Interstitial ordering on the simple cubic lattice, with a hard core, V₇, V₈ and V₈′

The infinite simple cubic lattice consists of the integer points (x, y, z), with metric R² = x² + y² + z². Each site has an occupation n = 0 or 1, and H = Σ V nᵢnⱼ, counting each pair once, with couplings labelled by symmetry class. No two particles may form a pair of class 1, 2, 3, 4, 5 or 6. The particles model guest atoms in the large cages of a perovskite framework, ignoring any lower symmetry of the host.

class | R² | example | pairs per site
1 | 1 | (0,0,0) to (1,0,0) | 3
2 | 2 | (0,0,0) to (1,1,0) | 6
3 | 3 | (0,0,0) to (1,1,1) | 4
4 | 4 | (0,0,0) to (2,0,0) | 3
5 | 5 | (0,0,0) to (2,1,0) | 12
6 | 6 | (0,0,0) to (2,1,1) | 12
7 | 8 | (0,0,0) to (2,2,0) | 6
8 | 9 | (0,0,0) to (2,2,1) | 12
8′ | 9 | (0,0,0) to (3,0,0) | 3

Bound the least energy per site E₀ at each filling θ from 0 to close packing, for (V₇, V₈, V₈′) = (5, −3, 2).

With spatial averages θ = ⟨n⟩ and P = ⟨nᵢnⱼ⟩, the energy per site is E = 6V₇P₇ + 12V₈P₈ + 3V₈′P₈′. An inequality that holds in every state of a small cluster can be averaged over all the cluster's symmetry images. That makes it a linear constraint on these moments in any configuration, periodic or not. Below, a, b, c, … are the values on a cluster's sites, in order, and brackets give the classes of their pairs. Coexisting domains of two structures attain the chord between their points (θ, E). Kanamori's method proves a chord to be E₀ by writing E minus the chord as a sum of nonnegative terms.

For (5, −3, 2), E = 30P₇ − 36P₈ + 6P₈′. A search of periodic cells suggests these structures, with moments (θ, P₇, P₈, P₈′):
I: the empty lattice; (0, 0, 0, 0); E = 0
II: particles only where 6x + 5y − 2z ≡ 0 mod 20 (20-site cell); (1/20, 0, 1/60, 0); E = −3/5
III: particles only at (0,0,0), with periods (2,2,0), (2,0,2), (0,2,2) (16-site cell); (1/16, 1/16, 0, 0); E = 15/8

On the 5-site cluster a (0,0,0), b (1,0,0), c (2,1,0), d (2,0,1), e (0,2,2) [ab, ac, ad, bc, bd, cd excluded; ae in class 7; be, ce, de in 8], L₁ = ⟨e(1−a)(1−b)(1−c)(1−d)⟩ = θ − P₇ − 3P₈ ≥ 0.
Chord I–II is exact, as E + 12θ = 12L₁ + 42P₇ + 6P₈′ ≥ 0.
On the 20-site cluster a (1,1,−1), b (0,0,0), c (1,0,0), d (2,0,0), e (0,1,0), f (1,1,0), g (2,1,0), k (0,2,0), l (1,2,0), m (2,2,0), o (0,0,1), p (1,0,1), r (2,0,1), s (0,1,1), t (1,1,1), u (2,1,1), v (0,2,1), w (1,2,1), β (2,2,1), γ (1,1,2), add these lines, whose means follow the arrows:
  −(a + b + c + d + e + f + g + k + l + m + o + p + r + s + t + u + v + w + β + γ) → −20θ
  bm + dk + oβ + rv → 4P₇
  bβ + dv + kr + mo → 4P₈
  aγ → P₈′
Over 30 allowed states the least sum is −1, so L₂ = 1 − 20θ + 4P₇ + 4P₈ + P₈′ ≥ 0.
On a (0,0,0), b (1,0,0), c (2,0,0), d (0,1,0), e (1,1,0), f (2,1,0), g (1,2,0), k (0,0,1), l (1,0,1), m (2,0,1), o (0,1,1), p (1,1,1), r (2,1,1), s (0,2,1), t (1,2,1), u (2,2,1), v (1,0,2), w (0,1,2), β (1,1,2), γ (2,1,2), ζ (1,2,2), add:
  −(a + b + c + d + e + f + g + k + l + m + o + p + r + s + t + u + v + w + β + γ + ζ) → −21θ
  bζ + dγ + fw + gv + ku + ms → 6P₇
  au + aγ + aζ + cs + cw + cζ → 6P₈
Over 34 allowed states the least sum is −1, so L₃ = 1 − 21θ + 6P₇ + 6P₈ ≥ 0.
Chord II–III is not proved: E − (198θ − 133/12) = 33L₁ + (7/4)L₂ + (28/3)L₃ + (17/4)P₈′ ≥ 0 falls 7/12 short, at moments (1/18, 1/72, 1/72, 0) for which no structure was found.
On (0,0,0), (3,0,0), (1,2,0) [ac excluded; bc in 7; ab in 8′], the integer N = a−b+c has ⟨N⟩ = θ and ⟨N²⟩ = 3θ − 2P₇ − 2P₈′, so N(N−1) ≥ 0 gives L₄ = θ − P₇ − P₈′ ≥ 0.
Also 1/16 − θ = (1/12)L₁ + (1/16)L₂ + (1/6)L₄ + (5/48)P₈′, so III is close-packed.

A linear program at fixed θ also bounds E₀, starting from the range that the one-site moment leaves each term alone (Fréchet's inequalities). The table gives its bound at the θ of II and III as larger clusters are admitted, and the worst gap there, relative to |E| = 15/8 of III.

θ | 1/20 | 1/16 | gap
each term alone (Fréchet) | −9/5 | −9/4 | 220%
plus L on ≤ 3 sites | −9/5 | −9/4 | 220%
plus L on ≤ 5 sites | −3/5 | −3/4 | 140%
plus L on ≤ 20 sites | −3/5 | 15/8 | 0
plus L on ≤ 21 sites | −3/5 | 15/8 | 0

The searches whose results were kept took 3 s.